LiHe₃⁸⁺ as a butterfly: a lower bound from the local energy of a combination of Slater functions

An electron moves around these fixed nuclei, with positions (x, y, z) in bohr:
  1: charge 3 at (0, 0.125, −0.056)
  2: charge 2 at (0, −0.275, −0.056)
  3: charge 2 at (0.3, −0.075, 0.124)
  4: charge 2 at (−0.3, −0.075, 0.124)
E is the ground-state energy. In atomic units, without the constant repulsion between the nuclei, H = −∇²/2 + V, where V is the sum over the nuclei of −(charge)/(distance from the nucleus). Write Δ for ∇².
A variational calculation with many Gaussians gives E ≈ −19.32 (computed). The task is to prove a lower bound without a basis set.

Terms that are alike share a coefficient, and are written as sums:
  Σ is over all the nuclei
  Σ_B is over nucleus 2
  Σ_K is over the pair (1, 2), 0.40 apart
  Σ_L is over the pairs (1, 3) and (1, 4), 0.40 apart
  Σ_M is over the pairs (2, 3) and (2, 4), 0.40 apart
  Σ_T is over the triples (1, 2, 3) and (1, 2, 4)
Inside a sum, a, b and d are the electron's distances from the first, second and third nucleus. So |∇a| = 1 and Δa = 2/a, and c = ∇a·∇b is the cosine of the angle between the directions to the two nuclei. Also r² = x² + y² + z².

For a positive function P, which may have cusps but no kink across a surface, the local energy of φ = P is
  W = Hφ/φ = V − ΔP/(2P).
For any state ψ, integration by parts gives ⟨ψ|H − W|ψ⟩ = ∫|∇ψ − ψ∇φ/φ|²/2 ≥ 0, so E ≥ inf W (Barta's inequality). If P is a linear combination of fixed functions, W ≥ a given bound is one linear constraint on the coefficients for each point, so the best bound comes from linear programs, and needs no integrals. Only a few constraints are active. Adding a multiple of f to P changes W at the rate ((V − W)f − Δf/2)/P. The sum of these rates, weighted by the active constraints' Lagrange multipliers, is the rate at which the best bound starts to change, so it gives the coefficient's sign. The exception is an f that outgrows P far away, as a negative coefficient would then make P negative. Limits are for ε → 0⁺. Where W diverges, the constraint is that its leading coefficient is not negative, and the rates are those of that coefficient. The rates use the printed coefficients. Multipliers and optimized values are only computed. The multipliers add up to 1, apart from those where W diverges, and negligible ones are left out. “Proved” means that P > 0 and W ≥ the bound were verified for all configurations by interval arithmetic on boxes, with 1/r as a coordinate far away, and with each pole bounded through its coefficient. Proved bounds are rounded down, and the gaps and their percentages come from the bounds and E as printed.

Far away, W tends to −k²/2 if P falls off as exp(−kr), so the bound can only approach E if k ≤ √(−2E) ≈ 6.22. Start with equal orbitals on all the nuclei, P = Σ(exp(−5.5a)). At a nucleus, W has a pole with coefficient 5.5/P minus the charge. For one nucleus of each kind:
  nucleus 1: P ≈ 1.329, coefficient 1.138
  nucleus 2: P ≈ 1.329, coefficient 2.138
  nucleus 3: P ≈ 1.255, coefficient 2.382
No pole is negative, and E ≥ −28.8 is proved, which leaves a gap of 9.5 to the computed E. W is lowest at (0, −0.04, 0.03), 0.19 from nucleus 1, which is constraint (1).

Each new term comes from a scan of simple ones, with exponents and constants sized from the variational calculation. Every candidate in turn is added, with all the coefficients roughly optimized, and is set aside if that fails or makes them very large. One of the rest is picked by how close its bound comes to the computed E, with a penalty for a long formula. The other candidates shown are sampled afterwards, favouring those that gain, but leaving out any that beat it or nearly tie. Pairs of the candidates shown are tried too, though some may be skipped. A pair is kept only if it looks clearly better than those tried that include the term picked and have no tiny coefficient. The search also tries dropping a term that it added earlier. These tries are reported only when they are adopted.

Round 1. About 120 candidates are tried for a term βf, including these:
  f = Σ_L(a exp(−5.5b)), Δf = Σ_L((2/a − 11a/b + 30.25a − 11c) exp(−5.5b)). It outgrows P far away, so β ≥ 0.
  f = Σ_T(exp(−1.9a − 1.9b − 1.9d)).
  f = Σ_L(a² exp(−5.5b)), Δf = Σ_L((6 − 11a²/b + 30.25a² − 22ac) exp(−5.5b)). It outgrows P far away, so β ≥ 0.
  f = Σ_B(a² exp(−10a)), Δf = Σ_B((6 − 60a + 100a²) exp(−10a)).
With all the coefficients optimized again:
  f | rate at (1) | best β | bound
  Σ_L(a exp(−5.5b)) | −2.8 | no gain (meaning under about 1% of what is left to gain)
  Σ_T(exp(−1.9a − 1.9b − 1.9d)) | 6.8 | 2.6 | −22.9
  Σ_L(a² exp(−5.5b)) | −1.3 | no gain
  Σ_B(a² exp(−10a)) | 0.074 | 32 | −27.3
Keep Σ_T(exp(−1.9a − 1.9b − 1.9d)), so that P = Σ(exp(−5.5a)) + β Σ_T(exp(−1.9a − 1.9b − 1.9d)).
With β = 2.6, E ≥ −22.9 is proved, which leaves a gap of 3.6.
At the optimum, the active constraint is:
  (1) (0, 0.13, 0.06), 0.12 from nucleus 1: multiplier 1

Round 2. About 120 candidates are tried for a term γf, including these:
  f = Σ_B(a³ exp(−5.5a)), Δf = Σ_B((12a − 44a² + 30.25a³) exp(−5.5a)). It outgrows P far away, so γ ≥ 0.
  f = Σ_K((a − b) exp(−5.5a)), Δf = Σ_K((2/a − 2/b − 22 + 11b/a + 30.25a − 30.25b + 11c) exp(−5.5a)).
  f = Σ_K(exp(−5.5a − 2.75b)), Δf = Σ_K((−11/a − 5.5/b + 7.5625(5 + 4c)) exp(−5.5a − 2.75b)).
  f = Σ_M(exp(−1.1a − 4.4b)), Δf = Σ_M((−2.2/a − 8.8/b + 1.21(17 + 8c)) exp(−1.1a − 4.4b)).
  f = Σ_L(exp(−4.4a − 1.1b)), Δf = Σ_L((−8.8/a − 2.2/b + 1.21(17 + 8c)) exp(−4.4a − 1.1b)).
  f = Σ_K(exp(−4.4a − 1.1b)), Δf = Σ_K((−8.8/a − 2.2/b + 1.21(17 + 8c)) exp(−4.4a − 1.1b)).
  f = Σ_M((b² − a²) exp(−10b)), Δf = Σ_M((20a²/b − 60b − 100a² + 40ac + 100b²) exp(−10b)).
With all the coefficients optimized again:
  f | rate at (1) | best γ | bound
  Σ_B(a³ exp(−5.5a)) | −0.062 | no gain
  Σ_K((a − b) exp(−5.5a)) | −1.9 | −7.1 | −21.3
  Σ_K(exp(−5.5a − 2.75b)) | 1.1 | 0.91 | −22.6
  Σ_M(exp(−1.1a − 4.4b)) | −2.3 | −1.0 | −21.4
  Σ_L(exp(−4.4a − 1.1b)) | 5.6 | 2.4 | −20.7
  Σ_K(exp(−4.4a − 1.1b)) | 2.1 | 4.5 | −21.1
  Σ_M((b² − a²) exp(−10b)) | 0.14 | 1.9 | −22.6
Keep Σ_L(exp(−4.4a − 1.1b)), so that P = Σ(exp(−5.5a)) + β Σ_T(exp(−1.9a − 1.9b − 1.9d)) + γ Σ_L(exp(−4.4a − 1.1b)).
With γ = 2.4 and β = 10, E ≥ −20.69 is proved, which leaves a gap of 1.4.
At the optimum, the active constraints are:
  (1) (0.15, −0.03, 0.31), 0.24 from nucleus 3: multiplier 0.91
  (2) (0, 0.22, −0.12), 0.11 from nucleus 1: multiplier 0.09

Round 3. So far k = 5.5. Try other values in P = Σ(exp(−ka)) + β Σ_T(exp(−ka/3 − kb/3 − kd/3)) + γ Σ_L(exp(−0.8ka − 0.2kb)), with k/3 rounded up to two digits, optimizing the coefficients for each:
  k = 4.4: −24.66
  k = 4.9: −21.09
  k = 5.4: −20.54
  k = 5.5: −20.67
  k = 5.8: −21.24
  k = 6.2: −22.26
Keep k = 5.4, so that P = Σ(exp(−5.4a)) + β Σ_T(exp(−1.8a − 1.8b − 1.8d)) + γ Σ_L(exp(−4.32a − 1.08b)).
With γ = 2 and β = 7.6, E ≥ −20.57 is proved, which leaves a gap of 1.3.
At the optimum, the active constraints are:
  (1) (0.15, −0.04, 0.25), 0.20 from nucleus 3: multiplier 0.91
  (2) (0, 0.19, −0.11), 0.085 from nucleus 1: multiplier 0.09

Round 4. About 120 candidates are tried for a term δf, including these:
  f = Σ_K(exp(−2.7a − 2.7b)/(a + b)), Δf = Σ_K((−5.4/(a(a + b)) − 5.4/(b(a + b)) + 14.58(1 + c)/(a + b) − 2/(a(a + b)²) − 2/(b(a + b)²) + 10.8(1 + c)/(a + b)² + 4(1 + c)/(a + b)³) exp(−2.7a − 2.7b)).
  f = z² exp(−10√(0.1 + r²)), Δf = (2 + 100r²z²/(0.1 + r²) + 10r²z²/((0.1 + r²)√(0.1 + r²)) − 70z²/√(0.1 + r²)) exp(−10√(0.1 + r²)).
  f = exp(−10√(0.3 + r²)), Δf = (100r²/(0.3 + r²) + 10r²/((0.3 + r²)√(0.3 + r²)) − 30/√(0.3 + r²)) exp(−10√(0.3 + r²)).
  f = Σ_L(ab exp(−5a − 5b)), Δf = Σ_L((2a/b + 2b/a − 10a(2 + c) − 10b(2 + c) + 2c + 50ab(1 + c)) exp(−5a − 5b)).
  f = exp(−5.4√(0.1 + r²)), Δf = (29.16r²/(0.1 + r²) + 5.4r²/((0.1 + r²)√(0.1 + r²)) − 16.2/√(0.1 + r²)) exp(−5.4√(0.1 + r²)).
With all the coefficients optimized again:
  f | rates at (1), (2) | weighted sum | best δ | bound
  Σ_K(exp(−2.7a − 2.7b)/(a + b)) | −0.56, −0.67 | −0.57 | −0.35 | −20.37
  z² exp(−10√(0.1 + r²)) | 0.0076, −0.0021 | 0.0067 | 76 | −20.21
  exp(−10√(0.3 + r²)) | 0.0028, −0.0058 | 0.0020 | 120 | −20.35
  Σ_L(ab exp(−5a − 5b)) | 0.017, −0.043 | 0.012 | 10 | −20.46
  exp(−5.4√(0.1 + r²)) | 0.076, −0.35 | 0.038 | 1.8 | −20.49
Keep z² exp(−10√(0.1 + r²)), so that P = Σ(exp(−5.4a)) + β Σ_T(exp(−1.8a − 1.8b − 1.8d)) + γ Σ_L(exp(−4.32a − 1.08b)) + δz² exp(−10√(0.1 + r²)).
With δ = 80, γ = 2 and β = 6.4, E ≥ −20.22 is proved, which leaves a gap of 0.90.
At the optimum, the active constraints are:
  (1) (0.17, −0.07, 0.19), 0.15 from nucleus 3: multiplier 0.51
  (2) (0.22, 0.13, 0.09), 0.22 from nucleus 3: multiplier 0.35
  (3) (0, 0.26, 0.04), 0.17 from nucleus 1: multiplier 0.14

Round 5. About 120 candidates are tried for a term ηf, including these:
  f = Σ_M(a² exp(−5.4b)), Δf = Σ_M((6 − 10.8a²/b + 29.16a² − 21.6ac) exp(−5.4b)). It outgrows P far away, so η ≥ 0.
  f = Σ_B(exp(−5.4a)/(1 + a)), Δf = Σ_B((−10.8/(a(1 + a)) + 29.16/(1 + a) − 2/(a(1 + a)²) + 10.8/(1 + a)² + 2/(1 + a)³) exp(−5.4a)).
  f = Σ_K(exp(−2.7a − 2.7b)/(a + b)).
  f = x² exp(−5.4√(0.1 + r²))/(0.1 + r²), Δf = (2/(0.1 + r²) − 37.8x²/((0.1 + r²)√(0.1 + r²)) − 14x²/(0.1 + r²)² + 29.16r²x²/(0.1 + r²)² + 27r²x²/((0.1 + r²)²√(0.1 + r²)) + 8r²x²/(0.1 + r²)³) exp(−5.4√(0.1 + r²)).
  f = z exp(−5.4√(0.3 + r²))/(0.3 + r²), Δf = (−27z/((0.3 + r²)√(0.3 + r²)) − 10z/(0.3 + r²)² + 29.16r²z/(0.3 + r²)² + 27r²z/((0.3 + r²)²√(0.3 + r²)) + 8r²z/(0.3 + r²)³) exp(−5.4√(0.3 + r²)).
  f = y² exp(−10√(0.1 + r²)), Δf = (2 + 100r²y²/(0.1 + r²) + 10r²y²/((0.1 + r²)√(0.1 + r²)) − 70y²/√(0.1 + r²)) exp(−10√(0.1 + r²)).
  f = Σ_L((b − a) exp(−5.4b)), Δf = Σ_L((−2/a + 2/b − 10.8(b − a)/b + 10.8(c − 1) + 29.16(b − a)) exp(−5.4b)).
With all the coefficients optimized again:
  f | rates at (1), (2), (3) | weighted sum | best η | bound
  Σ_M(a² exp(−5.4b)) | −0.31, −0.00057, −0.14 | −0.18 | no gain
  Σ_B(exp(−5.4a)/(1 + a)) | −0.40, −0.21, −0.18 | −0.30 | −0.19 | −20.16
  Σ_K(exp(−2.7a − 2.7b)/(a + b)) | −0.82, −0.68, −0.85 | −0.78 | −0.20 | −20.06
  x² exp(−5.4√(0.1 + r²))/(0.1 + r²) | 0.060, 0.25, −0.19 | 0.092 | no gain
  z exp(−5.4√(0.3 + r²))/(0.3 + r²) | 0.081, 0.050, 0.020 | 0.062 | 4.5 | −20.01
  y² exp(−10√(0.1 + r²)) | −0.00347, −0.000744, 0.0113 | −0.00045 | no gain
  Σ_L((b − a) exp(−5.4b)) | −0.00026, 0.60, 0.14 | 0.23 | 0.097 | −20.20
Keep z exp(−5.4√(0.3 + r²))/(0.3 + r²), so that P = Σ(exp(−5.4a)) + β Σ_T(exp(−1.8a − 1.8b − 1.8d)) + γ Σ_L(exp(−4.32a − 1.08b)) + δz² exp(−10√(0.1 + r²)) + ηz exp(−5.4√(0.3 + r²))/(0.3 + r²).
With η = 4, δ = 40, γ = 1.9 and β = 5.7, E ≥ −20.02 is proved, which leaves a gap of 0.70.

So far, P = Σ(exp(−5.4a)) + 5.7 Σ_T(exp(−1.8a − 1.8b − 1.8d)) + 1.9 Σ_L(exp(−4.32a − 1.08b)) + 40z² exp(−10√(0.1 + r²)) + 4z exp(−5.4√(0.3 + r²))/(0.3 + r²)
gives E ≥ −20.02. The gap is 3.6% of the binding energy, −E.

The search went further. Those steps are left out, as each gained little or was not proved, but they did lead to a better bound. The best one proved is E ≥ −19.88, which leaves a gap of 0.56, and comes from
  P = Σ(exp(−5.4a)) + 8 Σ_T(exp(−1.8a − 1.8b − 1.8d)) + 2.7 Σ_L(exp(−4.32a − 1.08b)) + 80z² exp(−10√(0.1 + r²)) + 4z exp(−5.4√(0.3 + r²))/(0.3 + r²) − 1.5 Σ_K(exp(−5.4a − 2.7b)) − 6 exp(−5.4√(0.3 + r²)).